The saturation field of the Hubbard model of poly(azomethine ketone)

An infinite chain of C2HNO units is modelled by one π orbital on each of the sites A, C (carbon); B (imine nitrogen); D (carbonyl oxygen). Each cell's bonds, with the far end's cell offset in brackets, are of four types:
  α: A–B, with t = 2.6
  β: C–D, with t = 2.6
  γ: B–C, with t = 2.2
  δ: C–A(1), with t = 2.2
Coordination numbers are 2 for A and B, 3 for C, and 1 for D.

  H = −Σ_bonds t T_ij + Σ_sites [(U/2) q_i² + ε q_i],

with T_ij = Σ_σ (c†_iσ c_jσ + h.c.) and q_i = n_i − 1. Here U = 5; ε = 0 on A and C; ε = −1.2 on B; ε = −2.4 on D. Energies are in eV. There is n = 1 electron per site. A field adds −ω times the total Sᶻ. What is the least ω = ω_c at which the state with all spins up is a ground state?

Bounds are rounded outwards (lower ones down, upper ones up), and Lanczos's values of Δ up; a tiny safety margin can shift even round values. Percentages come from the printed bounds.

A lower bound on ω_c. The polarized state cannot hop, and is an eigenstate of H with energy 0 per site. If one flipped spin changes H by Δ, a dilute gas of them wins for ω < −Δ. Apply 2 S⁻_A − 2 S⁻_B + 3 S⁻_C − S⁻_D, summed over the cells R with phase exp(ikR) at k = π. Lanczos's recursion from this state has the diagonal elements 0, 5, ≈4.9974, ≈5.0180, ≈4.9332 and squared couplings 11458/225, ≈30.336, ≈26.852, ≈22.939. Numbers marked ≈ are rounded from exact fractions, which the later steps use. Two vectors give Δ = 2.5 − √(6.25 + 11458/225) ≤ −5.0613, and further ones −6.0930, −6.3668 and −6.4391.
A larger basis has every configuration, up to translation, that H reaches in a few steps from a flip within one site. With 128 of them, the lowest Δ is about −5.849 at k = 0, −5.939 at π/6, −6.108 at π/3, −6.269 at π/2, −6.393 at 2π/3, −6.471 at 5π/6 and −6.497 at π. At k = π the proved bounds are:
steps | configurations | ω_c is at least
1 | 12 | 5.1349
2 | 22 | 6.1380
3 | 32 | 6.3839
4 | 42 | 6.4536
6 | 64 | 6.4917
9 | 96 | 6.4964
12 | 128 | 6.4967
The flip can also fall apart. A hole at k = π changes H by at most −2.1601, and a distant down electron at k = 0 by at most −3.2930, so ω_c ≥ 5.4531, which is no better.

An upper bound. Spread the terms of one cell of H − ωSᶻ − μ Σ q_i over equivalent places in a cluster operator h, or in several (I, II, …). The whole is then a positive sum of symmetric copies of these, so if all spins up is lowest in each, it is an exact ground state. The table has the least ω for which this was proved, with each type of term's total shared equally and with the shares optimized. In equal sharing, each of several clusters counts once for every symmetric copy that it has per cell. Sites are named by position, so B1 is site B of cell 1.
row | sites | bonds | equal weights | optimized | excess over 6.4967 | seconds
(a) | C0 D0; A0 B0; B0 C0; C0 A1 | 1β; 1α; 1γ; 1δ | 8.586 | 7.999 | 23% | 0.2
(b) | B0 C0 D0; C0 A1 B1 | 1β 1γ; 1α 1δ | 8.888 | 7.503 | 15% | 0.3
(c) | A0 B0 C0; C0 D0 A1 | 1α 1γ; 1β 1δ | 8.906 | 7.501 | 15% | 0.3
(d) | A0 B0 C0 D0; C0 D0 A1 B1 | 1α 1β 1γ; 1α 1β 1δ | 8.478 | 7.250 | 12% | 0.5
(e) | B0 C0 D0 A1; C0 A1 B1 C1 | 1β 1γ 1δ; 1α 1γ 1δ | 9.864 | 7.062 | 8.7% | 0.5
(f) | A0 B0 C0 D0 A1 | 1α 1β 1γ 1δ | 7.037 | 7.031 | 8.2% | 0.3
(g) | C0 D0 A1 B1 C1 D1 | 1α 2β 1γ 1δ | 6.965 | 6.963 | 7.2% | 0.6
(h) | A0 B0 C0 D0 A1 B1 | 2α 1β 1γ 1δ | 7.959 | 6.823 | 5.0% | 0.9
(i) | B0 C0 D0 A1 B1 C1 D1 | 1α 2β 2γ 1δ | 8.006 | 6.759 | 4.0% | 4
(j) | A0 B0 C0 D0 A1 B1 C1 | 2α 1β 2γ 1δ | 10.104 | 6.686 | 2.9% | 4

Row (b), with sites numbered from 1 as listed, has bonds β 23, γ 12 in I and α 23, δ 12 in II. At ω = 7.51 and μ = −0.663, take
  h on I = −2.6 T_23 − 2.2 T_12 + 1.201 q_1² + 1.368 q_2² + 2.5 q_3² − 0.935 q_1 − 1.737 q_3 − 0.169 q_2 − 3.904 Sᶻ_1 − 4.97 Sᶻ_2 − 7.51 Sᶻ_3.
  h on II = −2.6 T_23 − 2.2 T_12 + 2.5 q_2² + 1.299 q_3² + 1.132 q_1² + 0.398 q_3 + 0.663 q_2 + 0.832 q_1 − 7.51 Sᶻ_2 − 3.606 Sᶻ_3 − 2.54 Sᶻ_1.
All spins up has −8.192 and −6.828. With Sᶻ lower by ½, 1, 3/2, … the lowest levels exceed that by about 0.002, 0.004, 2.51, 5.51, 10.99, 16.38 on I; 0.002, 0.005, 1.39, 2.68, 8.79, 13.66 on II. So ω_c ≤ 7.51. The table's 7.503 has a separate certificate, not shown, with less rounded coefficients.

Row (f) has bonds α 12, β 34, γ 23, δ 35. At ω = 7.04 and μ = −1.344, take
  h = −2.6 T_12 − 2.6 T_34 − 2.2 T_23 − 2.2 T_35 + 0.983 q_1² + 1.517 q_5² + 2.5 q_2² + 2.5 q_3² + 2.5 q_4² + 0.144 q_2 − 1.056 q_4 + 0.769 q_1 + 0.575 q_5 + 1.344 q_3 − 3.725 Sᶻ_1 − 3.315 Sᶻ_5 − 7.04 Sᶻ_2 − 7.04 Sᶻ_3 − 7.04 Sᶻ_4.
All spins up has −14.08. The levels exceed that by about 0.003, 0.007, 0.73, 1.61, 4.55, 6.56, 11.40, 15.47, 22.22, 28.16. So ω_c ≤ 7.04. The table's 7.031 has a separate certificate.

Row (g) has bonds α 34, β 12 56, γ 45, δ 13. At ω = 6.97 and μ = −0.43, take
  h = −2.6 T_34 − 1.3 T_12 − 1.3 T_56 − 2.2 T_45 − 2.2 T_13 + 2.5 q_3² + 2.5 q_4² + 1.249 q_1² + 1.251 q_5² + 1.246 q_2² + 1.254 q_6² − 0.77 q_4 − 0.972 q_2 − 0.998 q_6 + 0.43 q_3 + 0.133 q_1 + 0.297 q_5 − 6.97 Sᶻ_3 − 6.97 Sᶻ_4 − 3.476 Sᶻ_1 − 3.494 Sᶻ_5 − 3.489 Sᶻ_2 − 3.481 Sᶻ_6.
All spins up has −13.94. The levels exceed that by about 0.40, 0.005, 0.67, 0.83, 2.59, 4.48, 6.71, 9.00, 12.92, 16.08, 22.91, 27.88. So ω_c ≤ 6.97. The table's 6.963 has a separate certificate.

Row (h) has bonds α 12 56, β 34, γ 23, δ 35. At ω = 6.83 and μ = −0.852, take
  h = −1.297 T_12 − 1.303 T_56 − 2.6 T_34 − 2.2 T_23 − 2.2 T_35 + 0.129 q_1² + 2.371 q_5² + 2.37 q_2² + 0.13 q_6² + 2.5 q_3² + 2.5 q_4² − 0.386 q_2 + 0.038 q_6 − 1.548 q_4 + 0.34 q_1 + 0.512 q_5 + 0.852 q_3 − 1.78 Sᶻ_1 − 5.05 Sᶻ_5 − 5.048 Sᶻ_2 − 1.782 Sᶻ_6 − 6.83 Sᶻ_3 − 6.83 Sᶻ_4.
All spins up has −13.66. The levels exceed that by about 0.09, 0.005, 0.32, 0.81, 1.88, 2.92, 6.64, 8.97, 12.60, 15.19, 22.20, 27.32. So ω_c ≤ 6.83. The table's 6.823 has a separate certificate.

Row (j) is best, and equal weights reach only 6.965. Result: 6.4967 ≤ ω_c ≤ 6.686 eV. So no larger complex can lie more than 0.1893 per flip below the best of the trial states. The upper bound comes from row (j), by a separate certificate that is not shown.